Bottom of the lowest band, from local energies, in a rectangular lattice with plane group p2mm

A particle in the infinite continuum has H = −∇² + V, where

V = −1.5 C₁ + 2 C₂ − 2 C₃
C₁ = cos x
C₂ = cos x cos y
C₃ = cos 2y

The coordinates are the phases bᵢ·r of the cell's reciprocal basis, so ∇² = ∂x² + 0.5∂y², with energies in units of ħ²b₁²/2m. Reciprocal vectors G = (h, j) have integer entries, and |G|² = h² + 0.5j². Bound the least energy E₀, which is measured from V's mean.

Bounds and percentage ranges are rounded outwards (lower limits down, upper ones up). Percentages come from the printed numbers.

Term by term, V ≥ v = −(1.5×1 + 2×1 + 2×1) = −5.5. To improve on E₀ ≥ −5.5, write H = (∇ + ∇S)†·(∇ + ∇S) + ε, with S real and periodic. Here ε = V + ∇²S − |∇S|² is the local energy of exp(−S). The first term is nonnegative and annihilates exp(−S), so min ε ≤ E₀ ≤ max ε (Barta).

Build S from C₁, C₂ and C₃. Each symmetrized wave C below has −∇²C = tC, so its coefficient in ∇Cᵢ·∇Cⱼ is that in CᵢCⱼ times (tᵢ + tⱼ − t)/2.

wave | t | size at most
C₁ | 1 | 1
C₂ | 1.5 | 1
C₃ | 2 | 1
C₄ = cos y | 0.5 | 1
C₅ = cos x cos 2y | 3 | 1
C₆ = cos 2x | 4 | 1
C₇ = cos 2x cos y | 4.5 | 1
C₈ = cos x cos 3y | 5.5 | 1
C₉ = cos 2x cos 2y | 6 | 1
C₁₀ = cos 4y | 8 | 1

C₁² = 1/2 + (1/2) C₆, so |∇C₁|² = 1/2 − (1/2) C₆
C₁C₂ = (1/2) C₄ + (1/2) C₇, so ∇C₁·∇C₂ = (1/2) C₄ − (1/2) C₇
C₁C₃ = C₅, so ∇C₁·∇C₃ = 0
C₂² = 1/4 + (1/4) C₃ + (1/4) C₆ + (1/4) C₉, so |∇C₂|² = 3/8 + (1/8) C₃ − (1/8) C₆ − (3/8) C₉
C₂C₃ = (1/2) C₂ + (1/2) C₈, so ∇C₂·∇C₃ = (1/2) C₂ − (1/2) C₈
C₃² = 1/2 + (1/2) C₁₀, so |∇C₃|² = 1 − C₁₀

For S = s₁C₁ + s₂C₂ + s₃C₃, ε has mean −0.5 s₁² − 0.375 s₂² − s₃², and its terms include C₁ times −1.5 − s₁, C₂ times 2 − 1.5 s₂ − s₂s₃ and C₃ times −2 − 2 s₃ − 0.125 s₂².

The coefficients −1.5, 4/3 and −1 would make ∇²S cancel V. Tuned for a term-by-term estimate, S = −0.5 C₁ − 0.5 C₃ gives
ε = −0.375 − C₁ + 2 C₂ − C₃ + 0.125 C₆ + 0.25 C₁₀.
The waves add up to at most 4.375 in size, so E₀ ≥ −4.75.

Tuned for the true minimum, S = −0.3 C₁ + 0.93 C₂ − 0.48 C₃ gives
ε = −0.5997375 − 1.2 C₁ + 1.0514 C₂ − 1.1481125 C₃ + 0.279 C₄ + 0.1531125 C₆ − 0.279 C₇ − 0.4464 C₈ + 0.3243375 C₉ + 0.2304 C₁₀.
Subdivision proves −3.10 ≤ ε ≤ 2.2 everywhere.

Since min ε is concave in S, it can be maximized numerically, and then proved by subdivision. The listed waves join S in order of their terms' sizes in the last ε above. The shortfall is measured from the upper end of −2.81121 ≤ E₀ ≤ −2.81120, which Ritz's method and a Schur complement give in 499 fully symmetric functions (the ground state is positive, so it has that symmetry).

waves in S | rounded coefficients of C₁, C₂, C₃ | E₀ ≥ | relative shortfall | time
C₁, C₂ and C₃ | −0.30, 0.93, −0.48 | −3.10 | 10% | 43 ms
+ C₈, C₉ | 0.05, 1.4, −0.61 | −2.95 | 4.9% | 62 ms
+ C₄, C₇, C₁₀ | −0.72, 0.83, −0.14 | −2.855 | 1.6% | 79 ms
+ C₅, C₆ | −0.99, 0.66, −0.15 | −2.844 | 1.2% | 0.1 s
+ 10 more from the previous row's ε | −1.3, 0.64, −0.15 | −2.8147 | 0.12% | 0.7 s

The dual of the first row minimizes the energy over densities subject only to the uncertainty relation ⟨−∇²⟩ ≥ (1/4) ⟨C₁⟩²/⟨1/2 − (1/2) C₆⟩ and those for other mixtures of C₁, C₂ and C₃. These means are uncertified:

mean of | relaxed density | ground state
C₁ | 0.80 | 0.80
C₂ | −0.73 | −0.73
C₃ | 0.69 | 0.68
−∇² | 0.97 | 1.2

Second-order perturbation theory gives −1.5²×(1/2)/1 − 2²×(1/4)/1.5 − 2²×(1/2)/2 ≈ −2.79167, which is provably too high, by 0.69% to 0.70% of |E₀|.